The spectral gap from a supersymmetric partner

(a) On the line let W = 3x³ − x|x| + x/4 and H₋ = −d²/dx² + W² − W′. Its gap Δ is the slowest relaxation rate of the diffusion dX = −2W(X)dt + √2·dB. Bound Δ.
(b) As in (a), with W = 3x³ − x|x| + 3x.

Bounds are rounded outwards (lower ones down, upper ones up). Percentages come from the rounded numbers as printed.

(a) With Q = d/dx + W, H₋ = Q†Q annihilates the normalizable exp(−∫W). QQ† has the same spectrum without that zero, so Δ is the lowest level of H = QQ† = −d²/dx² + V, with V = W² + W′. V and its ground state are even, so only x > 0 is written. For x > 0, V = 9x⁶ − 6x⁵ + 5x⁴/2 − x³/2 + 145x²/16 − 2x + 1/4.

As H = H₋ + 2W′ and
  2W′ − 5/18 = 18x² − 4x + 2/9 = 18(x − 1/9)² ≥ 0
the Bakry–Émery bound is Δ ≥ 5/18 > 0.277.

For real w(x), integrating ‖ψ′ + wψ‖² by parts gives H = A†A + U, with A = d/dx + w and U = V + w′ − w² (w(0) = 0 leaves no boundary term). As A†A ≥ 0, Δ ≥ inf U, and a number lies under U if the difference can be written with no negative term.

With w = ax, U = 9x⁶ − 6x⁵ + 5x⁴/2 − x³/2 + (145/16 − a²)x² − 2x + a + 1/4, and inf U is largest near a = 2.66. For w = 5x/2,
  w′ = 5/2 and w² = 25x²/4
  U = 9x⁶ − 6x⁵ + 5x⁴/2 − x³/2 + 45x²/16 − 2x + 11/4
  U − 19/8 = (8/3)(x − 3/8)² + x²(x − 1/2)²(9x² + x/3 + 7/12) + 8x⁵/3 ≥ 0
so Δ ≥ 19/8 = 2.375.

With w = bx³ + ax, U = (9 − b²)x⁶ − 6x⁵ + (5/2 − 2ab)x⁴ − x³/2 + (−a² + 3b + 145/16)x² − 2x + a + 1/4, and inf U is largest near a = 2.76 and b = 1.12. For w = 9x³/8 + 11x/4,
  w′ = 27x²/8 + 11/4 and w² = 81x⁶/64 + 99x⁴/16 + 121x²/16
  U = 495x⁶/64 − 6x⁵ − 59x⁴/16 − x³/2 + 39x²/8 − 2x + 3
  U − 277/100 = (x − 4/5)²[(x − 1/4)²(495x²/64 + 1311x/128 + 23/4) + 193x²/512 + 17x/2048] + 75x⁴/1024 + 47x³/1600 ≥ 0
so Δ ≥ 277/100 = 2.77.

No orthogonality is needed for an upper bound on the partner. The state ψ = e^(−a²x²/2) has ⟨xⁿ⁺²⟩/⟨xⁿ⟩ = (n + 1)/(2a²) and ⟨x⟩ = 1/(√π·a), and kinetic energy a²/2. So ⟨H⟩ = a²/2 + 135/(8a⁶) − 12/(√π·a⁵) + 15/(8a⁴) − 1/(2√π·a³) + 145/(32a²) − 2/(√π·a) + 1/4, which has a minimum near a = 1.86, and a = 9/5 gives Δ ≤ 81/50 + 78125/157464 − 12500/(19683√π) + 3125/17496 − 125/(1458√π) + 3625/2592 − 10/(9√π) + 1/4 < 2.910.

So 2.770 ≤ Δ ≤ 2.910, a gap of 4.9% of Δ itself. Numerically (uncertified) Δ ≈ 2.8561. On the same scale the lower bounds 0.277, 2.375 and 2.770 miss it by 90%, 17% and 3.0%, and the upper by 1.9%.

(b) For x > 0, V = 9x⁶ − 6x⁵ + 19x⁴ − 6x³ + 18x² − 2x + 3.

As H = H₋ + 2W′ and
  2W′ − 52/9 = 18x² − 4x + 2/9 = 18(x − 1/9)² ≥ 0
the Bakry–Émery bound is Δ ≥ 52/9 > 5.777.

With w = ax, U = 9x⁶ − 6x⁵ + 19x⁴ − 6x³ + (18 − a²)x² − 2x + a + 3, and inf U is largest near a = 4.06. For w = 4x,
  w′ = 4 and w² = 16x²
  U = 9x⁶ − 6x⁵ + 19x⁴ − 6x³ + 2x² − 2x + 7
  U − 59/9 = 9x⁶ − 6x⁵ + 19x⁴ − 6x³ + 2x² − 2x + 4/9 = (x − 1/3)²(9x⁴ + 18x² + 6x + 4) ≥ 0
so Δ ≥ 59/9 > 6.555.

With w = bx³ + ax, U = (9 − b²)x⁶ − 6x⁵ + (19 − 2ab)x⁴ − 6x³ + (−a² + 3b + 18)x² − 2x + a + 3, and inf U is largest near a = 4.21 and b = 1.91. For w = 19x³/10 + 21x/5,
  w′ = 57x²/10 + 21/5 and w² = 361x⁶/100 + 399x⁴/25 + 441x²/25
  U = 539x⁶/100 − 6x⁵ + 76x⁴/25 − 6x³ + 303x²/50 − 2x + 36/5
  U − 699/100 = (x − 1/4)²[(x − 3/4)²(539x²/100 + 239x/50 + 2063/400) + (1/32)(x − 353/100)² + 22241/320000] + 7x²/25600 + 237x/25600 ≥ 0
so Δ ≥ 699/100 = 6.99.

The state ψ = e^(−a²x²/2) has ⟨xⁿ⁺²⟩/⟨xⁿ⟩ = (n + 1)/(2a²) and ⟨x⟩ = 1/(√π·a), and kinetic energy a²/2. So ⟨H⟩ = a²/2 + 135/(8a⁶) − 12/(√π·a⁵) + 57/(4a⁴) − 6/(√π·a³) + 9/a² − 2/(√π·a) + 3, which has a minimum near a = 2.21, and a = 9/4 gives Δ ≤ 81/32 + 2560/19683 − 4096/(19683√π) + 1216/2187 − 128/(243√π) + 16/9 − 8/(9√π) + 3 < 7.080.

So 6.990 ≤ Δ ≤ 7.080, a gap of 1.3% of Δ itself. Numerically (uncertified) Δ ≈ 7.0473. On the same scale the lower bounds 5.777, 6.555 and 6.990 miss it by 18%, 7.0% and 0.81%, and the upper by 0.46%.